Ising model on the Kekulé-distorted honeycomb lattice, with J₁, J₂, J₃, J₄, J₅ and J₆

The infinite Kekulé-distorted honeycomb lattice has sites (0,−2), (2,−2), (−2,0), (2,0), (−2,2), (0,2), repeated with periods (7,0) and (0,7), with metric R² = x² + xy + y². Each site has a spin σ = ±1, and H = Σ J σᵢσⱼ, counting each pair once, with couplings labelled by symmetry class.

class | R² | example | pairs per site
1 | 4 | (2,0) to (0,2) | 1
2 | 9 | (2,0) to (5,0) | 1/2
3 | 12 | (−2,0) to (0,2) | 1
4 | 16 | (−2,0) to (2,0) | 1/2
5 | 19 | (5,0) to (0,2) | 2
6 | 25 | (0,2) to (5,2) | 1

Bound the ground-state energy per site, E₀, for (J₁, J₂, J₃, J₄, J₅, J₆) = (6, 6, −2, 4, 1, −6), (−3, 1, 1, 1, 1, 1), (−4, 1, 1, 1, −1, 1) and (20, 7, 14, 12, 2, −5).

With spatial averages C = ⟨σᵢσⱼ⟩, the energy per site is E = J₁C₁ + (1/2)J₂C₂ + J₃C₃ + (1/2)J₄C₄ + 2J₅C₅ + J₆C₆. An inequality that holds in every state of a small cluster can be averaged over all the cluster's symmetry images. That makes it a linear constraint on these moments in any configuration, periodic or not. Below, a, b, c, … are the values on a cluster's sites, in order, and brackets give the classes of their pairs. Each step adds a constraint that the last optimum violates, and minimizes E again. The steps were picked from a wider search, with the final certificate known.

For (6, 6, −2, 4, 1, −6), E = 6C₁ + 3C₂ − 2C₃ + 2C₄ + 2C₅ − 6C₆. Term by term, E ≥ −21 at the moments (C₁, C₂, C₃, C₄, C₅, C₆) = (−1, −1, 1, −1, −1, 1).
On the triangle a (2,0), b (5,0), c (0,2) [ac in class 1; ab in 2; bc in 5], ⟨(a+b+c)²⟩ = 3 + 2C₁ + 2C₂ + 2C₅ ≥ 1, as the sum is odd, so L₁ = 1 + C₁ + C₂ + C₅ ≥ 0. It was −2 at the last optimum; now linear programming gives E ≥ −17 at (−1, −1, 1, −1, 1, 1).
On the triangle a (2,0), b (0,2), c (5,2) [ab in 1; ac in 5; bc in 6], (a+b−c)² ≥ 1 gives L₂ = 1 + C₁ − C₅ − C₆ ≥ 0. It was −2; now E ≥ −15 at (−1, 1, 1, −1, −1, 1).
On (5,0), (0,2), (2,5) [all pairs in class 5], (a+b+c)² ≥ 1 gives L₃ = 1 + 3C₅ ≥ 0. It was −2; now E ≥ −41/3 at (−1/3, −1/3, 1, −1, −1/3, 1).
On (−2,0), (2,0), (0,2) [bc in 1; ac in 3; ab in 4], (a+b−c)² ≥ 1 gives L₄ = 1 − C₁ − C₃ + C₄ ≥ 0. It was −2/3; now E ≥ −37/3 at (−1/3, −1/3, 1, −1/3, −1/3, 1).
The certificate is E + 37/3 = 3L₁ + 5L₂ + (4/3)L₃ + 2L₄ + (1 − C₆), in which no term is negative. From above, a search of periodic cells suggests σ = −1 only where x − y ≡ 2, 12, 17, 18 mod 21 (18-site cell). Per cell 12 of 18, 6 of 9, 0 of 18, 6 of 9, 24 of 36 and 0 of 18 pairs are antiparallel, which matches the optimum, so E₀ = −37/3.
Relative to the ordering energy (a uniformly random configuration’s energy minus this one’s), 37/3, the gap went 70%, 38%, 22%, 11%, 0, and dropping one constraint reopens it to 27% (L₁), 38% (L₂), 22% (L₃) or 11% (L₄). For general couplings the multipliers are J₂/2 on L₁, (2J₁ − J₂ + J₄)/2 on L₂, (2J₁ − 2J₂ + J₄ + 4J₅)/6 on L₃, J₄/2 on L₄, (−2J₃ − J₄)/2 on (1 − C₃) and (J₂ − 2J₁ − J₄ − 2J₆)/2 on (1 − C₆). Varying J₄ alone, the proof holds for 0 ≤ J₄ ≤ 4.

For (−3, 1, 1, 1, 1, 1), E = −3C₁ + (1/2)C₂ + C₃ + (1/2)C₄ + 2C₅ + C₆. With L₁ to L₄, E ≥ −20/3 at (1, −1, −1, −1, −1/3, −1).
On (2,0), (−2,2), (0,2) [ac, bc in 1; ab in 3], (a+b−c)² ≥ 1 gives L₅ = 1 − 2C₁ + C₃ ≥ 0. It was −2; now E ≥ −4 at (1/3, −1, −1/3, −1, −1/3, −1).
On (2,0), (5,0), (0,5) [ab in 2; ac in 5; bc in 6], (a+b+c)² ≥ 1 gives L₆ = 1 + C₂ + C₅ + C₆ ≥ 0. It was −4/3; now E ≥ −10/3 at (1/3, 1/3, −1/3, −1, −1/3, −1).
The certificate is E + 10/3 = (1/2)L₃ + (1/3)L₄ + (4/3)L₅ + (1/2)L₆ + (1/6)(1 + C₄) + (1/2)(1 + C₆). Take σ = −1 only where 2x + y ≡ 2, 3, 4, 5 mod 14 (12-site cell). Per cell 4 of 12, 2 of 6, 8 of 12, 6 of 6, 16 of 24 and 12 of 12 pairs are antiparallel, which matches the optimum, so E₀ = −10/3.
Relative to the ordering energy, 10/3, the gap went 100%, 20%, 0, and dropping one constraint reopens it to 30% (L₃), 20% (L₄), 80% (L₅) or 20% (L₆). For general couplings the multipliers are (4J₅ − J₂)/6 on L₃, (−J₁ − 2J₃)/3 on L₄, (J₃ − J₁)/3 on L₅, J₂/2 on L₆, (2J₁ + 4J₃ + 3J₄)/6 on (1 + C₄) and (2J₆ − J₂)/2 on (1 + C₆). Varying J₃ alone, the proof holds for 3/4 ≤ J₃ ≤ 3/2.

For (−4, 1, 1, 1, −1, 1), E = −4C₁ + (1/2)C₂ + C₃ + (1/2)C₄ − 2C₅ + C₆. With L₁ to L₆, E ≥ −6 at (1, −1, 1, 1, 1, −1).
On the sites of L₂, (b+c−a)² ≥ 1 gives L₇ = 1 − C₁ − C₅ + C₆ ≥ 0. It was −2; now E ≥ −13/3 at (1/3, −1, −1/3, −1, 1, 1/3).
On the sites of L₁, (a+b−c)² ≥ 1 gives L₈ = 1 − C₁ + C₂ − C₅ ≥ 0. It was −4/3; now E ≥ −11/3 at (1/3, 1/3, −1/3, −1, 1, 1/3).
On (2,−2), (5,0), (0,2) [ac in 3; ab, bc in 5], (a−b+c)² ≥ 1 gives L₉ = 1 + C₃ − 2C₅ ≥ 0. It was −4/3; now E ≥ −10/3 at (1/3, −1/3, −1/3, −1, 1/3, −1/3).
On a (2,−2), b (7,−2), c (2,0), d (5,0), e (−2,2), f (0,2), g (5,2), k (7,2), l (0,5), m (2,5), o (−2,7), p (2,7), add these lines, whose means follow the arrows:
  −2(ac + bd + cf + dg + ef + gk + lm + lo + mp) → −18C₁
  2(cd + fl + gm) → 6C₂
  2(ae + bk + op) → 6C₄
  −(cg + cl + df + dm + fm + gl) − 2(ad + bc + el + fo + gp + km) → −18C₅
  2(ab + eo + kp) → 6C₆
Over 2¹² states the least sum is −18, so L₁₀ = 3 − 3C₁ + C₂ + C₄ − 3C₅ + C₆ ≥ 0. It was −2/3; now E ≥ −3 at (1, 1, 1, 1, 1, 1).
The certificate is E + 3 = L₅ + (1/2)L₇ + (1/2)L₁₀. Take σ = +1 everywhere. Per cell 0 of 6, 0 of 3, 0 of 6, 0 of 3, 0 of 12 and 0 of 6 pairs are antiparallel, which matches the optimum, so E₀ = −3.
Relative to the ordering energy, 3, the gap went 100%, 44%, 22%, 11%, 0, and dropping one constraint reopens it to 67% (L₅), 22% (L₇) or 11% (L₁₀). For general couplings the multipliers are −J₁ − J₂ − 2J₃ − J₄ − 2J₅ − 2J₆ on L₄, (−2J₁ − J₂ − J₄ − 2J₆)/4 on L₅, (−2J₁ − 2J₂ − 4J₃ − 3J₄ − 4J₅ − 2J₆)/2 on L₇, (−2J₁ − J₂ − 4J₃ − 3J₄ − 4J₅ − 4J₆)/2 on L₈, (−2J₁ − 3J₂ − 4J₃ − 3J₄ − 8J₅ − 6J₆)/4 on L₉ and (2J₁ + 2J₂ + 4J₃ + 3J₄ + 4J₅ + 4J₆)/2 on L₁₀. Varying J₆ alone, the proof holds for 3/4 ≤ J₆ ≤ 1.

For (20, 7, 14, 12, 2, −5), E = 20C₁ + (7/2)C₂ + 14C₃ + 6C₄ + 4C₅ − 5C₆. With L₁ to L₁₀, E ≥ −251/6 at (−1, 1/3, −1, −1, −1/3, 1/3).
On the sites of L₅, (a+b+c)² ≥ 1 gives L₁₁ = 1 + 2C₁ + C₃ ≥ 0. It was −2; now E ≥ −86/3 at (0, −2/3, −1, −1, −1/3, 1).
On the sites of L₄, (a+b+c)² ≥ 1 gives L₁₂ = 1 + C₁ + C₃ + C₄ ≥ 0. It was −1; now E ≥ −68/3 at (0, −2/3, −1, 0, −1/3, 1).
On (2,−2), (−2,0), (0,2) [all pairs in class 3], (a+b+c)² ≥ 1 gives L₁₃ = 1 + 3C₃ ≥ 0. It was −2; now E ≥ −125/6 at (−1/3, −1/3, −1/3, −1/3, −1/3, 1).
On a (0,−2), b (−2,0), c (2,0), d (−2,2), e (0,2) [ab, bd, ce, de in 1; ac, ad, be, cd in 3; ae, bc in 4], ⟨(a+b+c+d+e)²⟩ = 5 + 8C₁ + 8C₃ + 4C₄ ≥ 1, so L₁₄ = 1 + 2C₁ + 2C₃ + C₄ ≥ 0. It was −2/3; now E ≥ −101/6 at (−1/3, −1/3, −1/3, 1/3, −1/3, 1).
On a (0,−2), b (2,−2), c (−2,0), d (2,0), e (5,0), f (−2,2), g (0,2), k (5,2), l (−5,5), m (0,5), o (2,5), add:
  3(bd + cf + dg + fg) + 2(ab + ac) + ek → 17C₁
  2(de + fl) + gm → 5C₂
  2(ad + af + bg + cg + df) + bc → 11C₃
  2(ag + cd) + bf → 5C₄
  2(be + cl) + fm + gl − (eo + go + km) → 3C₅
  −(gk + lm) − 2em − 3do → −7C₆
  ae + al − (dl + ef) → 0, in a further class 8, with R² = 39
  2lo − (bo + fk) → 0, in a further class 9, with R² = 49
Over 2¹¹ states the least sum is −14, so L₁₅ = 14 + 17C₁ + 5C₂ + 11C₃ + 5C₄ + 3C₅ − 7C₆ ≥ 0. It was −10/3; now E ≥ −617/42 at (−17/21, 1/7, 13/21, −13/21, −1/3, 11/21).
On a cluster of 13 sites, optimized weights (not listed), checked on all 2¹³ states, give L₁₆ = 27 + 32C₁ + 10C₂ + 17C₃ + 8C₄ + 10C₅ − 12C₆ ≥ 0. It was −32/21; now E ≥ −1313/90 at (−5/9, 11/45, 1/9, −1/9, −1/3, 7/9).
On (2,0), (7,2), (2,7) [bc in 6; ab in 8; ac in 9], (a−b+c)² ≥ 1 gives 1 − C₆ − C₈ + C₉ ≥ 0. On a (5,0), b (−2,2), c (0,2), d (5,2), e (0,5) [ad, bc in 1; ce in 2; ac, be, de in 5; ae, cd in 6; ab in 8; bd in 9], ⟨(b+c+e−a−d)²⟩ = 5 + 4C₁ + 2C₂ − 2C₅ − 4C₆ − 2C₈ − 2C₉ ≥ 1, so 2 + 2C₁ + C₂ − C₅ − 2C₆ − C₈ − C₉ ≥ 0. On a (2,−2), b (−2,0), c (5,0), d (−2,2), e (0,5) [bd in 1; ab in 3; ad in 4; ac, de in 5; ce in 6; ae, be, cd in 8; bc in a further class 9′, with R² = 49], ⟨(b+d+e−a−c)²⟩ = 5 + 2C₁ − 2C₃ − 2C₄ + 4C₅ − 2C₆ − 2C₈ − 2C₉′ ≥ 1, so 2 + C₁ − C₃ − C₄ + 2C₅ − C₆ − C₈ − C₉′ ≥ 0. On a (0,−2), b (2,−2), c (−2,0), d (2,0), e (5,0), f (−2,2), g (0,2) [ab, ac, bd, cf, dg, fg in 1; de in 2; ad, af, bc, bg, cg, df in 3; ag, bf, cd in 4; be, eg in 5; ae, ef in 8; ce in 9′], ⟨(a+b+c+d+e+f+g)²⟩ = 7 + 12C₁ + 2C₂ + 12C₃ + 6C₄ + 4C₅ + 4C₈ + 2C₉′ ≥ 1, so 3 + 6C₁ + C₂ + 6C₃ + 3C₄ + 2C₅ + 2C₈ + C₉′ ≥ 0. Adding these four with weights 1, 1, 2 and 2 cancels C₈, C₉ and C₉′ and leaves L₁₇ = 13 + 16C₁ + 3C₂ + 10C₃ + 4C₄ + 7C₅ − 5C₆ ≥ 0. It was −32/45; now E ≥ −115/8 at (−1/2, −1/4, 0, 0, −1/4, 1/2).
The certificate is E + 115/8 = (7/128)L₁ + (229/256)L₁₁ + (37/16)L₁₄ + (13/32)L₁₅ + (11/256)L₁₆ + (21/64)L₁₇. Take σ = −1 only at (−5,−9), (2,−9), (7,−9), (−9,−7), (−2,−7), (−9,−5), (0,−5), (5,−5), (7,−5), (−7,−2), (7,−2), (−9,0), (−5,0), (−2,0), (2,0), (9,0), (0,2), (5,2), (−7,5), (2,5), (7,5), (9,5), (−5,7), (2,7), (−9,9), (−2,9), (7,9), with periods (21,0), (0,21) (54-site cell). Per cell 42 of 54, 15 of 27, 24 of 54, 15 of 27, 66 of 108 and 12 of 54 pairs are antiparallel, and the moments are (−5/9, −1/9, 1/9, −1/9, −2/9, 5/9), so −115/8 ≤ E₀ ≤ −257/18. The gap, (7/128)·(1/9) + (13/32)·(1/9) + (11/256)·(2/9) + (21/64)·(1/9) = 7/72, comes from L₁ = 1/9, L₁₅ = 1/9, L₁₆ = 2/9 and L₁₇ = 1/9. The search did not close it.
Relative to the ordering energy, 257/18, the gap went 193%, 101%, 59%, 46%, 18%, 2.9%, 2.2%, 0.68%, and dropping one constraint widens it to 0.80% (L₁), 5.0% (L₁₁), 11% (L₁₄), 3.0% (L₁₅), 0.90% (L₁₆) or 2.2% (L₁₇). The simpler choice of σ = −1 only where 2x + y ≡ 2, 5, 10, 11 mod 14 (12-site cell) has moments (−1, 1/3, 1, −1, −1/3, 1/3), so the certificate's nonzero term is L₁₅ = 4/3, and it lies (13/32)·(4/3) = 13/24 above the lower bound.

The searches whose results were kept took 2 s.